Seven quantum particles joined as a network of 14 bonds: bounds from springs

Seven distinguishable particles of mass 1, except that number 6 has mass 2, move in the three-dimensional continuum at zero total momentum. They are bonded along 12, 13, 14, 15, 16, 17, 27, 36, 37, 45, 46, 47, 56, 57, and H = Σpᵢ²/2mᵢ + Σ_bonds v(r), with ħ = 1. Bound the ground-state energy E for v = −1/r and v = r^(3/2).

Bounds are rounded outwards (lower ones down, upper ones up), and the constants in their formulas in the safe direction. Percentages come from the printed numbers.

If the kinetic energy is at least Σap², with each p conjugate to its bond, then E is at least the sum of the lowest levels e(a) of ap² + v. The naive split divides each particle's 1/2m equally among its bonds. Any springs kr²/2 on the bonds give a split that wastes nothing: if their ground state has ⟨r²⟩ = (3/2)D on a bond, then a = kD²/2 and p = Σₗ⟨rₗ·r⟩pₗ/⟨r²⟩ (optimized Hall–Post). In the tables D, a and e are rounded down in turn, and sums count each bond of a row. For k = 1 the normal modes' z = ω² solve (z − 3)(z − 5)(2z⁴ − 36z³ + 224z² − 555z + 456) = 0, and are 1.70, 3, 3.09, 5, 6.25, 6.97, so Σω = ΣD ≈ 12.17.
bonds | naive a | D | a
12 | 1/12 + 1/4 = 1/3 | 1.021395 | 0.521623
13 | 1/12 + 1/6 = 1/4 | 0.907899 | 0.412140
14, 15 | 1/12 + 1/8 = 5/24 | 0.842830 | 0.355181
16 | 1/12 + 1/16 = 7/48 | 0.713720 | 0.254698
17 | 1/12 + 1/10 = 11/60 | 0.790908 | 0.312767
27 | 1/4 + 1/10 = 7/20 | 1.037002 | 0.537686
36 | 1/6 + 1/16 = 11/48 | 0.846319 | 0.358127
37 | 1/6 + 1/10 = 4/15 | 0.945764 | 0.447234
45 | 1/8 + 1/8 = 1/4 | 0.894427 | 0.399999
46, 56 | 1/8 + 1/16 = 3/16 | 0.781250 | 0.305175
47, 57 | 1/8 + 1/10 = 9/40 | 0.880696 | 0.387812

For v = −1/r, scaling gives e(a) = −0.25/a. The best springs obey k ∝ 1/D^(3/2), solved by iteration (0.07 s) and rounded.
bond | naive e | e at k = 1 | tuned k | D | a | e
12 | −0.7500 | −0.4793 | 0.33 | 1.6654 | 0.4576 | −0.5464
13 | −1.0000 | −0.6066 | 0.57 | 1.1628 | 0.3853 | −0.6489
14 (×2) | −1.2000 | −0.7039 | 0.71 | 1.0046 | 0.3582 | −0.6980
16 | −1.7143 | −0.9816 | 1 | 0.7978 | 0.3182 | −0.7857
17 | −1.3637 | −0.7994 | 0.7 | 1.0121 | 0.3585 | −0.6974
27 | −0.7143 | −0.4650 | 0.32 | 1.7165 | 0.4714 | −0.5304
36 | −1.0910 | −0.6981 | 0.67 | 1.0440 | 0.3651 | −0.6848
37 | −0.9375 | −0.5590 | 0.5 | 1.2644 | 0.3996 | −0.6257
45 | −1.0000 | −0.6251 | 0.64 | 1.0752 | 0.3699 | −0.6759
46 (×2) | −1.3334 | −0.8193 | 0.86 | 0.8837 | 0.3357 | −0.7448
47 (×2) | −1.1112 | −0.6447 | 0.61 | 1.1104 | 0.3760 | −0.6649
Summing over bonds gives E ≥ −15.8600 (naive), −9.5499 (k = 1) and −9.4106 (tuned k). Parabolas α + 0.338 kr²/2 that touch v lie above it, so envelope theory gives Σα + (3/2)Σω ≤ −12.5436 + 14.3841 × √0.338, and E ≤ −4.1810. A Gaussian with variances sD has ⟨H⟩ ≤ 3.5961/s − 10.717/√s, so E ≤ −7.9846 at s = 0.45. Write it as exp(−ρ²/4s). Any function of this hyperradius ρ sees at most −0.79914∇² − 43.542/ρ in 18 dimensions, the operator that reproduces those terms, so E ≤ −8.2091.
Thus −9.4106 ≤ E ≤ −8.2091. Relative to the best upper bound, the three splits fall short by 93%, 16% and 15%, and the envelope misses by 49%. Tuning the springs closes 10% of the gap left at k = 1.

For v = r^(3/2), scaling gives e(a) ≥ 2.70809 a^(3/7). The best springs obey k ∝ 1/D^(1/4), solved by iteration (0.06 s) and rounded.
bond | naive e | e at k = 1 | tuned k | D | a | e
12 | 1.691 | 2.048944 | 0.91 | 1.066336 | 0.517367 | 2.041763
13 | 1.494 | 1.852176 | 0.94 | 0.932552 | 0.408737 | 1.845606
14 (×2) | 1.382 | 1.737795 | 0.96 | 0.860518 | 0.355435 | 1.738328
16 | 1.186 | 1.506963 | 1 | 0.723026 | 0.261383 | 1.523788
17 | 1.308 | 1.645618 | 0.97 | 0.811202 | 0.319153 | 1.659935
27 | 1.726 | 2.075751 | 0.9 | 1.085534 | 0.530272 | 2.063436
36 | 1.440 | 1.743958 | 0.96 | 0.865076 | 0.359211 | 1.746218
37 | 1.536 | 1.918192 | 0.93 | 0.975198 | 0.442220 | 1.908946
45 | 1.494 | 1.828592 | 0.94 | 0.915737 | 0.394129 | 1.817043
46 (×2) | 1.321 | 1.628379 | 0.98 | 0.793356 | 0.308412 | 1.635759
47 (×2) | 1.428 | 1.804504 | 0.95 | 0.903110 | 0.387413 | 1.803708
Summing over bonds gives E ≥ 20.137 (naive), 24.961550 (k = 1) and 24.962325 (tuned k). Parabolas α + 1.55 kr²/2 that touch v lie above it, so envelope theory gives Σα + (3/2)Σω ≤ 3.692 + 17.783 × √1.55, and E ≤ 25.832. A Gaussian with variances sD has ⟨H⟩ ≤ 4.44568/s + 27.5989 s^(3/4), so E ≤ 24.983 at s = 0.415. Functions of its hyperradius see at most −0.987929∇² + 3.19094 ρ^(3/2) in 18 dimensions, so E ≤ 24.979.
Thus 24.962325 ≤ E ≤ 24.979. Relative to the best upper bound, the three splits fall short by 19%, 0.070% and 0.067%, and the envelope misses by 3.4%. Tuning the springs closes 4% of the gap left at k = 1.